The best shape of cluster for the infinite-U Hubbard model on the simple cubic lattice at n = 1/4

Spin-½ electrons move on an infinite three-dimensional lattice, and the operators c are projected so that no site is doubly occupied. The bond vectors, in the lattice basis, are (1,0,0), (0,1,0), (0,0,1). Each site has six bonds.

  H = −Σ_bonds t T_ij,

with T_ij = Σ_σ (c†_iσ c_jσ + h.c.) and n_i = n_i↑ + n_i↓. Here t = 1. There are n = 1/4 electrons per site, and e is the ground-state energy per site.

Which of these clusters of six sites gives the highest lower bound on e? Sites are named by position, so 100 is the site at (1,0,0).
  (a) 001 002 010 101 110 111
  (b) 001 002 010 011 100 101
  (c) 010 011 012 021 101 111
  (d) 001 010 011 012 021 111
  (e) 001 002 010 011 101 111
  (f) 000 001 002 011 101 111
  (g) 000 001 010 011 100 111
  (h) 000 001 010 101 110 111
  (i) 000 001 010 011 100 101

Bounds are rounded outwards (lower ones down, upper ones up). Gaps come from the printed numbers.

Averaging a ground state over the lattice's symmetries keeps its energy and gives equivalent terms equal means. So if a cluster operator h has the same total coefficient, for each type of term, as one cell of H − μ Σ n_i, then e − 0.25μ = ⟨h⟩, which is at least the lowest level λ of h over all sectors of particle number and Sᶻ. Each bound has its own best μ, and a cluster's means refer to a mixture of the lowest states of h with the right density. A cell has three bonds, so with the sites numbered as listed, equal weights are:
cluster | bonds | shape | weight of a bond | of a site
(a) | 12 14 35 46 56 | path | 3/5 | 1/6
(b) | 12 14 16 34 56 | tree | 3/5 | 1/6
(c) | 12 23 24 26 56 | tree | 3/5 | 1/6
(d) | 13 23 34 35 36 | star | 3/5 | 1/6
(e) | 12 14 15 34 46 56 | 4-ring, two dangling sites | 1/2 | 1/6
(f) | 12 23 24 25 46 56 | 4-ring, two dangling sites | 1/2 | 1/6
(g) | 12 13 15 24 34 46 | 4-ring, two dangling sites | 1/2 | 1/6
(h) | 12 13 24 35 46 56 | 6-ring | 1/2 | 1/6
(i) | 12 13 15 24 26 34 56 | two 4-rings | 3/7 | 1/6

Upper bounds come from trial states. Uncorrelated sites, filled at random, have energy 0. A Fermi sea with one fixed spin direction on each site (a net spin of 0.12 per site) gives e ≤ −0.7827. Separate rods holding 2/3 of the bonds, in matrix-product states of bond dimension 50, give e ≤ −0.7179. A gap is the distance from a lower bound to −0.7827, relative to the energy 0.7827 gained over the uncorrelated sites.

Each bound is at its best μ. N lists the particle numbers in one optimal mixture, with uncertified probabilities.
cluster | equal weights | optimized weights | gap | N | seconds
(a) | −1.4553 | −1.3914 | 78% | 1 (0.50), 2 (0.50) | <0.1
(b) | −1.4732 | −1.3635 | 74% | 1 (0.50), 2 (0.50) | <0.1
(c) | −1.5172 | −1.3416 | 71% | 1 (0.50), 2 (0.50) | <0.1
(d) | −1.5194 | −1.3181 | 68% | 1 (0.50), 2 (0.50) | <0.1
(e) | −1.4370 | −1.3416 | 71% | 1 (0.50), 2 (0.50) | <0.1
(f) | −1.4514 | −1.3333 | 70% | 1 (0.50), 2 (0.50) | <0.1
(g) | −1.4433 | −1.3500 | 72% | 1 (0.50), 2 (0.50) | <0.1
(h) | −1.3661 | −1.3661 | 75% | 1 (0.50), 2 (0.50) | <0.1
(i) | −1.3584 | −1.3359 | 71% | 1 (0.50), 2 (0.50) | <0.1

Cluster (d) is best after optimization, while with equal weights (i) is best. More bonds do not settle it: (i) has 7, against 5 in (d). Reweighting helps (d) most, by 0.2013.

The weights of (a), at μ = −4.42, round to
  h = −0.72(T_12 + T_35)/2 − 1.42(T_14 + T_56)/2 − 0.86 T_46 + 1.59(n_1 + n_5)/2 + 0.48(n_2 + n_3)/2 + 2.35(n_4 + n_6)/2.
With 0, 1, 2, … electrons the lowest levels are about 0.00, −0.287, −0.285, −0.03, 0.67, 2.05, 4.42. The proved minimum gives e ≥ −0.2875 − 4.42 × 0.25 = −1.3925. A separate certificate, not shown, has less rounded coefficients, and its own minimum over all particle numbers gives −1.3914.

The weights of (f), at μ = −3.8, round to
  h = −1.05(T_12 + T_23)/2 − 1.35(T_24 + T_25)/2 − 0.6(T_46 + T_56)/2 + 0.56(n_1 + n_3)/2 + 1.68 n_2 + 1.19(n_4 + n_5)/2 + 0.37 n_6.
The levels are about 0.00, −0.383, −0.383, −0.04, 0.43, 1.35, 3.80. The proved minimum gives e ≥ −0.3834 − 3.8 × 0.25 = −1.3334. A separate certificate with less rounded coefficients gives −1.3333.

For (d), at μ = −3.59, h is the sum over rows of the coefficient times the average of the operators.
operators | equal share | mean at equal shares (uncertified) | optimized coefficient, rounded
n_i, total 3.59:
  n_1, n_2, n_4, n_5, n_6 | 5/6 | 0.20 | 1.54
  n_3 | 1/6 | 0.50 | 2.05
The terms that leave no choice add −3(T_13 + T_23 + T_34 + T_35 + T_36)/5.
The levels are about 0.00, −0.421, −0.421, −0.02, 0.39, 0.81, 3.59. The proved minimum gives e ≥ −0.4206 − 3.59 × 0.25 = −1.3181. Equal weights let ⟨n_3⟩ exceed ⟨n_1⟩ by 0.30, and the optimum brings both to about 0.25.

Two shapes can share H, each adding its own λ. Pairing (d) with (a), (b), (c), (e), (f), (g), (h) or (i) gains nothing at this precision.

Result: −1.3181 ≤ e ≤ −0.7827, a gap of 68%. The lower bound comes from cluster (d), as worked above.